A particle in a floor plan of nine rectangles

· · · A · ·
B C D E F G
· H I · · ·

The columns are 1, 1, 4, 1, 1 and 2 wide, and the rows, from the top, 2, 3 and 1 high. Bound the lowest eigenvalue λ of the continuum −∇² in the lettered region, with ψ = 0 on its walls. Is the five-point finite-difference eigenvalue a bound here?

Bounds are rounded outwards (lower ones down, upper ones up). Gaps and percentages come from the printed bounds.

Enlarging the region lowers λ, so the enclosing 10×6 box gives λ ≥ π²(1/100 + 1/36) ≥ 0.3728. Rounding it into a disc of the same area 37 also lowers it (Faber–Krahn), so λ ≥ 2.4048²π/37 ≥ 0.4910. Along a wall-to-wall chord of length ℓ, the kinetic energy is at least π²/ℓ² per unit probability. Summed over the axis-parallel chords through a point, 1/ℓ² is 1/100 + 1/25 = 1/20 in E; 1/100 + 1/16 = 29/400 in C and D; 1/25 + 1/16 = 41/400 in H and I; 1/100 + 1/9 = 109/900 in B, F and G; 1/25 + 1 = 26/25 in A. So λ ≥ π²/20 ≥ 0.4934.

The inscribed 5×4 rectangle CDHI gives λ ≤ 41π²/400 ≤ 1.012. A better trial state mixes the normalized ground states of two rectangles, each extended by zero: u₁ on CDHI (5×4, level 1.012) and u₂ on BCDEFG (10×3, level 1.196). Where they overlap, (∫uᵢuⱼ, ∫∇uᵢ·∇uⱼ) is (0.673, 0.483) for u₁u₂. These are rounded to the safe side, and ψ = 5u₁ + 3u₂ has ∫ψ² ≥ 54.19 and ∫|∇ψ|² ≤ 50.554, so λ ≤ 0.9330.

Hersch's method gives each shared edge its own number p, and adds p∫ψ² over that edge to the energy on one side and −p∫ψ² on the other, which changes nothing in total. Each rectangle then separates into intervals with these Robin coefficients at their ends (∞ at walls), and λ is at least the lowest rectangle's level. The table gives each interval's two coefficients and its ground state, with rounded constants and coordinates measured within the rectangle, and adds up the exact levels, each rounded down.

rectangle | x ends: ground state | y ends: ground state | level ≥
A | (∞, ∞): sin(πx) | (−3.01, ∞): sinh(3.01(2−y)) | 9.869 − 9.060 = 0.809
B | (∞, −1.09): sinh(0.524x) | (∞, ∞): sin(πy/3) | −0.275 + 1.096 = 0.821
C | (1.09, −0.44): sin(0.374x + 0.33) | (1.01, ∞): sin(0.820(3−y)) | 0.139 + 0.672 = 0.811
D | (0.44, 0.43): cos(0.408x − 0.82) | (0.85, ∞): sin(0.796(3−y)) | 0.166 + 0.634 = 0.800
E | (−0.43, 0.58): sinh(0.308(1−x) + 0.59) | (∞, 3.01): sin(0.946y) | −0.095 + 0.894 = 0.799
F | (−0.58, 0.68): sinh(0.534(1−x) + 1.1) | (∞, ∞): sin(πy/3) | −0.286 + 1.096 = 0.810
G | (−0.68, ∞): sinh(0.539(2−x)) | (∞, ∞): sin(πy/3) | −0.291 + 1.096 = 0.805
H | (∞, −0.7): sin(0.921x) | (∞, −1.01): sinh(0.173y) | 0.847 − 0.031 = 0.816
I | (0.7, ∞): sin(0.607(4−x)) | (∞, −0.85): sin(0.661y) | 0.368 + 0.436 = 0.804

Hence λ ≥ 0.799, set by E. Subdividing tightens this. Each row below uses the optimal p on its grid for the lower bound, and Rayleigh–Ritz with piecewise biquadratic functions for the upper one. Graded parts grow as 1:3:5:… from both ends.

parts per side | numbers p | functions | lower | upper | gap/upper | time
1 | 9 | 19 | 0.802 | 0.855 | 6.2% | 8 ms
2 equal | 54 | 109 | 0.814 | 0.844 | 3.6% | 10 ms
4 equal | 252 | 505 | 0.825 | 0.840 | 1.8% | 30 ms
8 equal | 1080 | 2161 | 0.8314 | 0.8382 | 0.81% | 0.2 s
8 graded | 1080 | 2161 | 0.8344 | 0.8375 | 0.37% | 0.1 s
16 graded | 4464 | 8929 | 0.83646 | 0.83734 | 0.11% | 0.4 s

The certificate's 0.799 closes 89% of the gap between the chords' 0.4934 and the upper bound 0.83734.

On a box, the five-point Laplacian always underestimates λ. On this region it gives, in floating point:

spacing | inner points | eigenvalue | verdict
1/2 | 117 | 0.84074 | too high
1/3 | 286 | 0.84089 | too high
1/4 | 529 | 0.84034 | too high
1/6 | 1237 | 0.83945 | too high
1/8 | 2241 | 0.83891 | too high
1/12 | 5137 | 0.83833 | too high
1/16 | 9217 | 0.83804 | too high

So it is not a lower bound here.